Foreseeing from small pieces where a 2-RDM bound needs help: 8 electrons in 8 orbitals of the molecule CC=[SiH2] with its C2–Si bond stretched to 2.45 Å

The molecule C₂H₆Si (SMILES CC=[SiH2], with its heavy atoms numbered from the left), with its C2–Si bond stretched from 1.75 to 2.45 Å. Bond lengths in Å: C2–H7 1.08; Si–H9 1.46. We keep 8 electrons in 8 localized RHF/6-31G orbitals, and freeze the other 24. Filled in the mean field: 1 = σ(C2–H7), 2 = σ(C2–Si), 3 = σ(Si–H9), 4 = π(C2–Si). Empty: 5 = π*(C2–Si), 6 = σ*(C2–Si), 7 = σ*(Si–H9), 8 = σ*(C2–H7).

H = Σ h_pq E_pq + ½ Σ (pq|rs)(E_pq E_rs − δ_qr E_ps), where E_pq = a_p†a_q + b_p†b_q, and a and b annihilate up and down electrons. Our bounds are for this finite model, defined by these rounded integrals, with h_pq = h_qp, (pq|rs) = (qp|rs) = (rs|pq) and all others zero. Repulsion integrals under 15 were replaced by their mean field. All energies are in millihartree.
h11 = −3000, h22 = −2782, h33 = −2408, h44 = −2185, h55 = −2347, h66 = −2335, h77 = −1806, h88 = −2076, h12 = −124, h13 = −2, h16 = −10, h18 = −249, h23 = −49, h26 = −236, h27 = −7, h28 = −52, h36 = 97, h37 = −95, h45 = −296, h67 = 160, h68 = −56, h78 = −20
(11|11) = 697, (11|22) = 360, (11|33) = 157, (11|44) = 287, (11|55) = 380, (11|66) = 329, (11|77) = 166, (11|88) = 643, (22|22) = 493, (22|33) = 235, (22|44) = 327, (22|55) = 371, (22|66) = 431, (22|77) = 254, (22|88) = 361, (33|33) = 558, (33|44) = 248, (33|55) = 230, (33|66) = 273, (33|77) = 505, (33|88) = 154, (44|44) = 295, (44|55) = 319, (44|66) = 315, (44|77) = 253, (44|88) = 279, (55|55) = 387, (55|66) = 354, (55|77) = 237, (55|88) = 370, (66|66) = 415, (66|77) = 283, (66|88) = 329, (77|77) = 494, (77|88) = 164, (88|88) = 645
(12|12) = 16, (14|14) = 16, (15|15) = 31, (16|16) = 17, (18|18) = 157, (24|24) = 33, (25|25) = 24, (26|26) = 120, (27|27) = 16, (28|28) = 20, (34|34) = 15, (36|36) = 18, (37|37) = 126, (45|45) = 120, (46|46) = 16, (56|56) = 23, (58|58) = 19, (67|67) = 20, (68|68) = 16
(11|16) = −18, (11|26) = 117, (11|27) = −17, (11|28) = 36, (11|36) = −20, (11|37) = 16, (11|45) = 148, (11|67) = −26, (22|12) = 23, (22|16) = 21, (22|18) = 78, (22|26) = 77, (22|27) = −23, (22|36) = −29, (22|37) = 37, (22|45) = 72, (22|67) = −24, (33|26) = −55, (33|27) = 42, (33|37) = −77, (33|45) = −73, (44|18) = 47, (44|26) = 18, (44|37) = 32, (44|45) = 22, (55|12) = 16, (55|18) = 83, (55|26) = 71, (55|37) = 31, (55|45) = 85, (55|67) = −15, (66|12) = 15, (66|16) = 17, (66|18) = 72, (66|26) = 44, (66|36) = −18, (66|37) = 41, (66|45) = 39, (77|26) = −53, (77|27) = 35, (77|37) = −82, (77|45) = −65, (88|16) = −18, (88|26) = 119, (88|27) = −19, (88|28) = 28, (88|36) = −19, (88|37) = 16, (88|45) = 142, (88|67) = −25
(12|18) = 19, (12|26) = 15, (14|15) = 22, (14|58) = 15, (15|24) = 15, (15|58) = 22, (18|26) = 44, (18|45) = 44, (23|37) = 20, (24|56) = 24, (25|46) = 16, (26|27) = −18, (26|45) = 92, (27|45) = −16, (28|68) = 16, (36|67) = 15

We want to raise a lower bound on the energy E of the lowest singlet. In a large molecule, trying every condition would be too slow. Can small pieces of it, as in the method of increments, tell us which to add? The variational 2-RDM (two-electron reduced density matrix) lower bound, or bootstrap, is a semidefinite program. Its unknowns are the one- and two-body moments (expectation values), and it minimizes ⟨H⟩ under conditions that the true state meets. The moments that it finds, the minimizer, need not be those of any state. They can be taken real, and averaged over spin rotations and the changes of orbitals' signs that leave H unchanged. We start with the sum rules ⟨N⟩ = 8, ⟨E_pq N⟩ = 8⟨E_pq⟩ and ⟨S²⟩ = 0, and with ⟨O†O⟩ ≥ 0 for every O that removes two electrons (the P condition), adds two (Q) or moves one (G). At each step we try several further conditions, and keep the cheapest that gains at least two thirds as much as the best.

For orbital 1, say, α1 = a1†a1, β1 = b1†b1, α1′ = 1 − α1, n1 = E11, m1 = 2 − n1, S1 is its spin, and z1 and s1 project on zero and single occupation. A configuration lists the number of electrons in each orbital. The upper bound comes from a truncated configuration-interaction (CI) trial state, here multireference CISD (up to two electrons moved from 22220000, 22202000 or 21211100), at −12534.499. Its main configurations, with their weights rounded down, are 22220000 80.0%, 22202000 10.1%, 21211100 2.9%, 22211000 1.8%, 20220200 1.3%, 22020020 0.73%. We build several such states with the help of full CI, which is affordable here, and pick one with a small error. Full CI also guides the search, by showing how much is left to gain. Numbers are computed in floating point unless they are called proved. Proved bounds are rounded outwards. Unproved energies and gains can be off by 1 in their last digit, as we round them so that they add up. Working uses the printed numbers, an expectation value given without working uses the unrounded moments, and a 0 may be a small number rounded.

We group each empty orbital with the filled one with which it has the largest exchange integral (pq|pq), which gives {1,8}, {2,6}, {3,7} and {4,5}. A piece is a few of these groups, with the other orbitals frozen at their mean-field occupations. P, Q and G are exact for two electrons or two holes, so the error starts with pairs of groups. We compare them with the lowest singlet of each such piece that has two to four empty orbitals.
piece | filled orbitals | largest integral that excites both | gap
{1,2,6,8} | σ(C2–H7) and σ(C2–Si) | (18|26) = 44 | 0.757
{1,3,7,8} | σ(C2–H7) and σ(Si–H9) | none | 0.000
{1,4,5,8} | σ(C2–H7) and π(C2–Si) | (18|45) = 44 | 2.077
{2,3,6,7} | σ(C2–Si) and σ(Si–H9) | none | 0.254
{2,4,5,6} | σ(C2–Si) and π(C2–Si) | (26|45) = 92 | 4.253
{3,4,5,7} | σ(Si–H9) and π(C2–Si) | none | 0.284
If these errors simply added, the whole bound's would be 7.625.

Step 1. P, Q and G give −12548.416, which leaves a gap of 13.917. We show a few of the moments, rounded, in units of 10⁻⁴. We mostly pick ones that differ a lot from the trial state's, or that a test below depends on.
moment | meaning | trial state | minimizer
z2 | σ(C2–Si) empty | 216 | 309
m1m2 | holes in σ(C2–H7) times holes in σ(C2–Si) | 25 | 225
m1n8 | holes in σ(C2–H7) times electrons in σ*(C2–H7) | 293 | 437
m2m3 | holes in σ(C2–Si) times holes in σ(Si–H9) | 8 | 362
m3n6 | holes in σ(Si–H9) times electrons in σ*(C2–Si) | 16 | 400
S2·S6 | spin correlation of σ(C2–Si) and σ*(C2–Si) | −156 | −209
E62E54 | electrons from σ(C2–Si) to σ*(C2–Si) and from π(C2–Si) to π*(C2–Si) | −2496 | −3036
Against the trial state, the minimizer changes the terms of H that move no electrons by +22.68. Among the others, it saves most on moving two electrons from σ(C2–Si) and π(C2–Si) to π*(C2–Si) and σ*(C2–Si) (−9.11), then a pair from σ(C2–Si) to σ*(C2–Si) (−4.91), then a pair from σ(C2–H7) to σ*(C2–H7) (−4.83).
With K = n5 + n6 + n7 + n8 electrons excited, ⟨K(K − 1)⟩/⟨K⟩ would be 1 for double excitations alone. It is 1.11 in the trial state and 1.62 in the minimizer, whose excitations come in larger bunches.

To find the numbered tests, we scan thousands of simple inequalities at the minimizer, and pick a few that it breaks, favouring short ones with a large estimated gain.

(1) The spin of σ(C2–Si) can't pair fully with π(C2–Si) and σ*(C2–Si) at once. They have spin j ≤ 1, and its product with a spin ½ is at least −(j + 1)/2. So S2·(S4 + S6) ≥ −s2.
⟨s2 + S2·S4 + S2·S6⟩ = 407 + (−231) + (−209) = −33, which is impossible. The trial state gives 44.

(2) X = α2′ + α8 − α1′ takes integer values, so X(X − 1) ≥ 0.
⟨½X(X − 1)⟩ = ⟨α1′ − α1′α2′ − α1′α8 + α2′α8⟩ = 122 − 61 − 113 + 41 = −11, which is impossible. The trial state gives 8.4.

Erdahl's T1 condition is ⟨O†O + OO†⟩ ≥ 0 for any sum O of products of three annihilators. The three-body terms cancel. T2 is like T1, but for products of a creator followed by two annihilators. Braces limit O to some orbitals. Doublet or quartet limits O to that spin. We can ask that a few orbitals have a positive reduced density matrix, with only the electron numbers and spins that the other orbitals can complete. Its higher moments are new unknowns, shared with any other condition on those orbitals.
A condition's cost is its number of Lagrange multipliers: one for an equation or inequality, and r(r + 1)/2 for each spin block with r rows, which makes 6304 for P, Q and G. Its gain is the rise in the bound when we add it and solve again. Its gain in its piece is defined in the same way, for the piece made of its own orbitals, with the conditions kept so far that lie there.
condition | cost | gain in its piece | gain
T1 on {2,3,6,7} | 220 | 0.253 | 0.767
quartet T2 on {1,3,7,8} | 300 | 0.000 | 0.008
quartet T2 on {1,4,5,8} | 300 | 2.029 | 0.807
quartet T2 on {2,4,5,6} | 300 | 2.937 | 1.407
quartet T2 on {3,4,5,7} | 300 | 0.208 | 0.028
density matrix of {1,2,6,8} | 945 | 0.757 | 1.880
We keep quartet T2 on {2,4,5,6}, and the gap falls to 12.510.

Step 2.
moment | meaning | trial state | minimizer
m1n5 | holes in σ(C2–H7) times electrons in π*(C2–Si) | 70 | 258
m1n8 | holes in σ(C2–H7) times electrons in σ*(C2–H7) | 293 | 435
m2m3 | holes in σ(C2–Si) times holes in σ(Si–H9) | 8 | 335
m3n6 | holes in σ(Si–H9) times electrons in σ*(C2–Si) | 16 | 376
E62E54 | electrons from σ(C2–Si) to σ*(C2–Si) and from π(C2–Si) to π*(C2–Si) | −2496 | −2789
⟨K(K − 1)⟩/⟨K⟩ is 1.57, against 1.11 in the trial state.

The negative eigenvalues of the whole T1 matrix, over spin orbitals, add up to −4753 in those units, with most weight on products of the orbitals 256 (7%), 347 (5%), 246 (5%) and 158 (4%). Those of T2 add up to −21733, led by 5†45 (2%), 2†36 (2%), 4†26 (2%) and 4†45 (2%).

(3) This tests the amplitude for moving an electron from π(C2–Si) to π*(C2–Si) with the T1 operators u = a1a5a8 and v = a1a4a8, writing (u,v) for ⟨u†v + vu†⟩.
(u,u) = ⟨α1α5α8 + α1′α5′α8′⟩ = ⟨α1′ − α1′α5 − α1′α8 + α5α8⟩ = 125 − 62 − 113 + 46 = −4, which is already impossible
(v,v) = ⟨α1α4α8 + α1′α4′α8′⟩ = ⟨α8 + α1′α4′ − α1′α8 − α4′α8⟩ = 115 + 44 − 113 − 45 = 1
(u,v) = ⟨−a5†a4α1′ + a5†a4α8⟩ = −12 + 1 = −11
For O = 4u + 3v, (O,O) = 16(−4) + 9(1) + 24(−11) = −319, which is impossible. The trial state gives 53.

T2′ extends T2 by letting each of its two squares add its own single annihilators, on any of the same orbitals, to O.
condition | cost | gain in its piece | gain
quartet T2 on {1,4,5,8} | 300 | 2.029 | 0.745
quartet T2 on {2,3,6,7} | 300 | 0.253 | 0.415
density matrix of {1,2,6,8} | 945 | 0.757 | 1.842
density matrix of {2,4,5,6} | 945 | 1.316 | 0.461
density matrix of {3,4,5,7} | 945 | 0.284 | 0.245
T1 on {1,2,3,6,7,8} | 2695 | 1.348 | 1.819
T2′ on {1,3,7,8} | 2928 | 0.000 | 0.015
We keep the density matrix of {1,2,6,8}, and the gap falls to 10.668.

Step 3.
moment | meaning | trial state | minimizer
m2m3 | holes in σ(C2–Si) times holes in σ(Si–H9) | 8 | 345
m3n6 | holes in σ(Si–H9) times electrons in σ*(C2–Si) | 16 | 351
m3n7 | holes in σ(Si–H9) times electrons in σ*(Si–H9) | 344 | 478
E73² | a pair from σ(Si–H9) to σ*(Si–H9) | −1780 | −2127
E62E54 | electrons from σ(C2–Si) to σ*(C2–Si) and from π(C2–Si) to π*(C2–Si) | −2496 | −2736
⟨K(K − 1)⟩/⟨K⟩ is 1.50, against 1.11 in the trial state.

(4) This tests the amplitude for moving an electron from σ*(C2–Si) to σ*(Si–H9) with the T1 operators u = a3a6b7, v = a3b6a7 and w = a3a6b6.
(u,u) = ⟨α3α6β7 + α3′α6′β7′⟩ = ⟨α3′ − α3′α6 − α3′β7 + α6β7⟩ = 128 − 87 − 120 + 89 = 10
(v,v) = ⟨α3β6α7 + α3′β6′α7′⟩ = ⟨α3′ − α3′β6 − α3′α7 + β6α7⟩ = 128 − 88 − 119 + 89 = 10
(w,w) = ⟨α3α6β6 + α3′α6′β6′⟩ = ⟨α3′ − α3′α6 − α3′β6 + α6β6⟩ = 128 − 87 − 88 + 282 = 235
(u,v) = ⟨−a6†b7†b6a7⟩ = −12
(u,w) = ⟨−b7†b6α3′ + b7†b6α6⟩ = −(−4) + (−83) = −79
(v,w) = ⟨a7†a6α3′ − a7†a6β6⟩ = −2 − (−83) = 81
For O = 2u − 2v + w, (O,O) = 4(10) + 4(10) + 235 − 8(−12) + 4(−79) − 4(81) = −229, which is impossible. The trial state gives 140.

From here on, if no candidate gains much, we also try T2′ on one or two pieces of three groups, which we pick by an estimate on the whole molecule.
condition | cost | gain in its piece | gain
T1 on {1,2,6,8} | 220 | 0.000 | 0.000
T1 on {1,4,5,8} | 220 | 2.029 | 0.418
T1 on {3,4,5,7} | 220 | 0.208 | 0.068
quartet T2 on {1,3,7,8} | 300 | 0.000 | 0.004
density matrix of {2,4,5,6} | 945 | 1.316 | 0.592
T1 on {1,2,3,6,7,8} | 2695 | 0.468 | 1.115
T1 on {1,2,4,5,6,8} | 2695 | 1.169 | 1.779
T2′ on {2,3,6,7} | 2928 | 0.254 | 1.289
We keep T1 on {1,2,4,5,6,8}, and the gap falls to 8.889.

Step 4.
moment | meaning | trial state | minimizer
m2m3 | holes in σ(C2–Si) times holes in σ(Si–H9) | 8 | 338
m3n6 | holes in σ(Si–H9) times electrons in σ*(C2–Si) | 16 | 315
m3n7 | holes in σ(Si–H9) times electrons in σ*(Si–H9) | 344 | 475
m4n7 | holes in π(C2–Si) times electrons in σ*(Si–H9) | 65 | 301
E73² | a pair from σ(Si–H9) to σ*(Si–H9) | −1780 | −2119
Against the trial state, the minimizer changes the terms of H that move no electrons by +18.19. Among the others, it saves most on moving a pair from σ(Si–H9) to σ*(Si–H9) (−4.27), then two electrons from σ(C2–Si) and π(C2–Si) to π*(C2–Si) and σ*(C2–Si) (−4.19), then a pair from σ(C2–Si) to σ*(C2–Si) (−3.54).
⟨K(K − 1)⟩/⟨K⟩ is 1.39, against 1.11 in the trial state.

The negative eigenvalues of T1 add up to −2931, led by 256 (10%), 347 (9%), 247 (8%) and 357 (8%). Those of T2 add up to −13330, led by 6†27 (2%), 5†45 (2%), 7†57 (2%) and 7†47 (2%).

(5) This tests the amplitude for moving an electron from σ*(C2–Si) to σ*(Si–H9) with the T1 operators u = a3a4a7 and v = a3a4a6.
(u,u) = ⟨α3α4α7 + α3′α4′α7′⟩ = ⟨α7 + α3′α4′ − α3′α7 − α4′α7⟩ = 143 + 66 − 118 − 78 = 13
(v,v) = ⟨α3α4α6 + α3′α4′α6′⟩ = ⟨α6 + α3′α4′ − α3′α6 − α4′α6⟩ = 500 + 66 − 80 − 140 = 346
(u,v) = ⟨a7†a6 − a7†a6α3′ − a7†a6α4′⟩ = −102 − (−3) − 34 = −133
For O = 4u + v, (O,O) = 16(13) + 346 + 8(−133) = −510, which is impossible. The trial state gives 43.

condition | cost | gain in its piece | gain
T1 on {1,2,6,8} | 220 | 0.000 | 0.000
T1 on {1,3,7,8} | 220 | 0.000 | 0.030
quartet T2 on {3,4,5,7} | 300 | 0.208 | 0.021
density matrix of {1,4,5,8} | 945 | 2.077 | 0.146
density matrix of {2,4,5,6} | 945 | 1.316 | 0.403
T1 on {1,3,4,5,7,8} | 2695 | 2.273 | 0.055
T2′ on {2,3,6,7} | 2928 | 0.254 | 1.311
T2′ on {2,3,4,5,6,7} | 30201 | 4.459 | 3.645
We keep T2′ on {2,3,4,5,6,7}, and the gap falls to 5.244.

Step 5.
moment | meaning | trial state | minimizer
m2 | holes in σ(C2–Si) | 828 | 953
n6 | electrons in σ*(C2–Si) | 803 | 928
m2n6 | holes in σ(C2–Si) times electrons in σ*(C2–Si) | 1176 | 1364
E62² | a pair from σ(C2–Si) to σ*(C2–Si) | −2600 | −2844
E81² | a pair from σ(C2–H7) to σ*(C2–H7) | −1564 | −1719

condition | cost | gain in its piece | gain
T1 on {1,2,6,8} | 220 | 0.000 | 0.000
quartet T2 on {1,4,5,8} | 300 | 2.029 | 0.000
quartet T2 on {2,3,6,7} | 300 | 0.253 | 0.000
quartet T2 on {3,4,5,7} | 300 | 0.208 | 0.000
T1 on {1,2,3,6,7,8} | 2695 | 0.468 | 0.098
T2′ on {1,3,7,8} | 2928 | 0.000 | 0.000
T2′ on {2,3,6,7} | 2928 | 0.254 | 0.000
T2′ on {2,4,5,6} | 2928 | 0.947 | 0.000
T2′ on {1,2,4,5,6,8} | 30201 | 1.566 | 0.985
T2′ on {1,3,4,5,7,8} | 30201 | 2.470 | 0.044
The last addition has cut the gain of T2′ on {2,3,6,7} from 1.311 to 0.000. We keep T2′ on {1,2,4,5,6,8}, and the gap falls to 4.259.

At one of the five steps, a condition with the largest gain in its piece also gained most in the whole. These five additions cost 64342. Leaving out each addition in turn would lose 0.000, 0.002, 0.003, 3.133 and 0.985. So quartet T2 on {2,4,5,6} could now be dropped. For comparison, P, Q and G would leave 6.244 with all of T1 at a cost of 15792, or 3.182 with all of T2′ at a cost of 164856.

For the conditions that we kept, the Lagrange multipliers write H as a constant plus terms with nonnegative expectation values (a sum-of-squares certificate, too long to print). Rounding them and the trial state, checking in exact arithmetic and rounding the result outwards proves −12538.759 ≤ E ≤ −12534.499.
Evaluating the certificate in the trial state shows where the remaining gap is, rounded so as to add up: 0.256 in P, 0.182 in Q, 1.232 in G, 0.016 in the density matrix of {1,2,6,8}, 0.007 in T1 on {1,2,4,5,6,8}, 1.265 in T2′ on {2,3,4,5,6,7} and 1.301 in T2′ on {1,2,4,5,6,8}. The other condition has under 0.001. Full CI gives −12536.704, so 2.205 of the gap is the trial state's own error.